Bounds on the lowest ²T₂ and ⁴T₁ levels of He₄⁵⁺ (regular tetrahedron, R = 0.8 bohr)

Three electrons move in the continuum around fixed nuclei: He(1), He(2), He(3) and He(4) form a regular tetrahedron of edge R, where R = 0.8. In atomic units Ĥ = h₁ + h₂ + h₃ + 1/r₁₂ + 1/r₁₃ + 1/r₂₃, with h = −∇²/2 − 2/r_He(1) − 2/r_He(2) − 2/r_He(3) − 2/r_He(4). Energies omit the nuclear repulsion, 6·4/0.8 = 30. The point group is Td, with He(1) at (0.28, 0.28, 0.28), He(2) at (−0.28, −0.28, 0.28), He(3) at (0.28, −0.28, −0.28) and He(4) at (−0.28, 0.28, −0.28). In each of the sectors ²T₂ (transforming like z) and ⁴T₁ (transforming like z(x² − y²)), the levels are E₀ ≤ E₁ ≤ …, with each multiplet counted once. Enclose E₀.

Bounds are rounded outwards (lower ones and ρ down, upper ones up). Percentage gaps come from the printed numbers.

The simplest bound unites the centres. With the hydrogen-like g_A = −∇²/2 − 8/r_A, h = (1/4)g_He(1) + (1/4)g_He(2) + (1/4)g_He(3) + (1/4)g_He(4), so dropping the repulsion and filling each g's shells gives at least −72 for doublets (1s² 2s) and −48 for quartets (1s 2s 2p). The states of h below −1.68 are counted by the eigenvalues above 1 of its Birman–Schwinger kernel. Expanding that in 2024 Sturmians, with a bound on the rest, shows that eigenvalue number 30 is at most 0.929, so there are only 29: 4×a₁ + 6×t₂ + 2×e + t₁. Gaussian orbitals |i⟩ approximate those, and 2×a₁ + 2×t₂ + e more allow for correlation. Bounds on their residuals prove h ≥ Σ eᵢ|i⟩⟨i| − 1.68(1 − P), where P projects on all 39. These are the main ones used below, with their radius about the centre of charge and their e:

orbital | √⟨r²⟩ | e
1a₁ | 0.591 | −10.920
1t₂ | 0.849 | −6.778
2a₁ | 1.43 | −4.444
2t₂ | 1.42 | −3.602
1e | 1.5 | −3.431
3t₂ | 1.9 | −3.090

Without repulsion a configuration has its bare energy, the sum of its e. Bazley's projection restores part of the repulsion: by Cauchy–Schwarz, 1/r₁₂ is at least the operator that is (Q r₁₂ Q)⁻¹ on a set Q of orbital pairs and 0 elsewhere. One use of it is to split Ĥ into pairs, as half the sum of hᵢ + hⱼ + 2/rᵢⱼ. Each term is then above −15.677 (³T₂) as a triplet and −18.884 (¹A₁) as a singlet. That gives (3/4)(−15.677 − 18.884) ≥ −25.921 for doublets, which have on average 3/2 pairs of each kind, and (3/2)(−15.677) ≥ −23.516 for quartets, whose three pairs are all triplets. With the three projected repulsions kept together, a state with an electron outside P is only known to lie above the other two electrons' bound plus that electron's −1.68. That is a ceiling on the bounds, at −20.315 − 1.68 = −21.995 for doublets and −16.668 − 1.68 = −18.348 for quartets. With all pairs in Q, the sectors with the lowest bounds are:

sector | lowest configuration | bare | configurations | E₀ ≥
²T₂ | (1a₁)² 1t₂ | −10.920 − 10.920 − 6.778 = −28.618 | 2651 | −24.896
²A₁ | (1a₁)² 2a₁ | −10.920 − 10.920 − 4.444 = −26.284 | 1005 | −23.241
²E | (1a₁)² 1e | −10.920 − 10.920 − 3.431 = −25.271 | 1650 | −22.350
²T₁ | 1a₁ (1t₂)² | −10.920 − 6.778 − 6.778 = −24.476 | 2287 | ceiling
⁴T₁ | 1a₁ (1t₂)² | −10.920 − 6.778 − 6.778 = −24.476 | 1120 | −21.489
⁴T₂ | 1a₁ 1t₂ 2a₁ | −10.920 − 6.778 − 4.444 = −22.142 | 1178 | −19.680
⁴A₁ | 1a₁ 1t₂ 2t₂ | −10.920 − 6.778 − 3.602 = −21.300 | 408 | −18.921
⁴E | 1a₁ 1t₂ 2t₂ | −10.920 − 6.778 − 3.602 = −21.300 | 744 | −18.832
⁴A₂ | (1t₂)³ | −6.778 − 6.778 − 6.778 = −20.334 | 349 | ceiling

The next bare energies in ²T₂ are (1a₁)² 2t₂ at −25.442, (1a₁)² 3t₂ at −24.930 and 1a₁ (1t₂)² at −24.476. The next bare energies in ⁴T₁ are 1a₁ 1t₂ 2t₂ at −21.300, 1a₁ 1t₂ 1e at −21.129 and 1a₁ 1t₂ 3t₂ at −20.788. With Q limited to pairs of the lowest orbitals (55 s in all), the ceiling and the first two levels' bounds are:

orbitals | ²T₂ ceiling | E₀ ≥ | E₁ ≥ | ⁴T₁ ceiling | E₀ ≥ | E₁ ≥
4 | −22.150 | −25.246 | −24.073 | −18.448 | −21.743 | −20.371
5 | −22.114 | −25.191 | −24.037 | −18.430 | −21.711 | −20.353
8 | −22.111 | −25.166 | −23.522 | −18.422 | −21.693 | −20.174
13 | −22.098 | −25.112 | −22.615 | −18.404 | −21.634 | −18.992
18 | −22.088 | −25.093 | −22.594 | −18.399 | −21.622 | −18.976
29 | −22.083 | −25.075 | −22.578 | −18.393 | −21.605 | −18.956
33 | −22.039 | −25.006 | −22.516 | −18.377 | −21.568 | −18.924
39 | −21.995 | −24.896 | −22.458 | −18.348 | −21.489 | −18.884

For a normalized ψ of K symmetrized correlated Gaussians, λ = ⟨Ĥ⟩ is an upper bound and r = (Ĥ − λ)ψ is the residual. If λ < ρ ≤ E₁, then (Ĥ − E₀)(Ĥ − ρ) ≥ 0, which gives Temple's E₀ ≥ λ − ‖r‖²/(ρ − λ). Even with half its kinetic energy, h is certified to stay above −13.5. So with T the electrons' kinetic energy and any s > 0, Ĥ + c ≥ (T + s)/2 for c = 40.5 + s/2. Dividing the product by Ĥ + c discounts the residual's short wavelengths, and gives the weighted bound E₀ ≥ λ − μ(ρ + c)/(ρ − λ) for a certified μ ≥ 2⟨r|(T + s)⁻¹|r⟩. Both norms are rounded up far enough to cover the rounding of λ.

²T₂ has ρ = −22.458, s = 10 and c = 45.5:

K | λ | ‖r‖² | μ | Temple's bound | weighted bound | seconds
1 | −24.173 | 30.6 | 0.837 | −42.1 | −35.419 | 0.3
2 | −24.542 | 24.0 | 0.384 | −36.1 | −28.788 | 0.6
4 | −24.675 | 15.7 | 0.161 | −31.76 | −26.349 | 1.5
8 | −24.732 | 12.6 | 0.0788 | −30.28 | −25.531 | 3.8
16 | −24.760 | 7.64 | 0.0260 | −28.08 | −25.021 | 11
32 | −24.7680 | 3.88 | 0.00867 | −26.45 | −24.8545 | 34
64 | −24.7710 | 1.88 | 0.00245 | −25.584 | −24.7955 | 100

In the last row ρ − λ = 2.3130, so the weighted bound subtracts 0.00245·23.042/2.3130 ≤ 0.0245.

⁴T₁ has ρ = −18.884, s = 10 and c = 45.5:

K | λ | ‖r‖² | μ | Temple's bound | weighted bound | seconds
1 | −20.920 | 26.9 | 0.726 | −34.2 | −30.411 | 0.3
2 | −21.246 | 21.3 | 0.324 | −30.27 | −24.897 | 0.6
4 | −21.349 | 16.1 | 0.157 | −27.89 | −23.045 | 1.5
8 | −21.414 | 7.92 | 0.0553 | −24.55 | −21.996 | 3.8
16 | −21.436 | 6.71 | 0.0178 | −24.07 | −21.622 | 11
32 | −21.4439 | 2.86 | 0.00469 | −22.57 | −21.4927 | 35
64 | −21.4455 | 1.69 | 0.00142 | −22.106 | −21.4603 | 110

In the last row ρ − λ = 2.5615, so the weighted bound subtracts 0.00142·26.616/2.5615 ≤ 0.0148.

Here are the lower bounds together. In brackets is each one's gap to the best upper bound, relative to the ionization energy (the ion's ground energy, from a separate trial function, less this level's upper bound: −20.244 + 24.771 = 4.527 for ²T₂) and the mean electron repulsion (2.913 for ⁴T₁).

method | ²T₂ | ⁴T₁
united centres | −72 (1043%) | −48 (912%)
bare | −28.618 (85%) | −24.476 (104%)
pairs | −25.921 (25%) | −23.516 (71%)
Bazley, 39 orbitals | −24.896 (2.8%) | −21.489 (1.5%)
Temple | −25.584 (18%) | −22.106 (23%)
weighted | −24.7955 (0.54%) | −21.4603 (0.51%)
E₀ ∈ | [−24.7955, −24.7710] | [−21.4603, −21.4455]

⁴T₁ − ²T₂ is in [3.3107, 3.3500], and the first row whose bound on ⁴T₁ proves that order is "bare". Adding 30 for the centres puts ²T₂ above 5.204, at least 11.204 above separated ground-state He⁺ + He⁺ + He⁺ + He²⁺ (−2 − 2 − 2 = −6). Adding 30 for the centres puts ⁴T₁ above 8.539, at least 14.539 above separated ground-state He⁺ + He⁺ + He⁺ + He²⁺. The lowest doublet is ²T₂, as the same methods give ²A₁ ≥ −23.241, ²E ≥ −22.350 and at least −21.995 in every other sector. The lowest quartet is ⁴T₁, as the same methods give ⁴T₂ ≥ −19.680, ⁴A₁ ≥ −18.921, ⁴E ≥ −18.832 and at least −18.348 in every other sector. The last trial functions have these means, which are not bounds (Σ runs over the electrons or their pairs, and equivalent centres are averaged):

state | kinetic energy | r₁₂ | Σ1/rᵢⱼ | Σ1/r_He(1)
²T₂ | 10.453 | 1.03 | 3.629 | 4.857
⁴T₁ | 11.924 | 1.19 | 2.913 | 4.535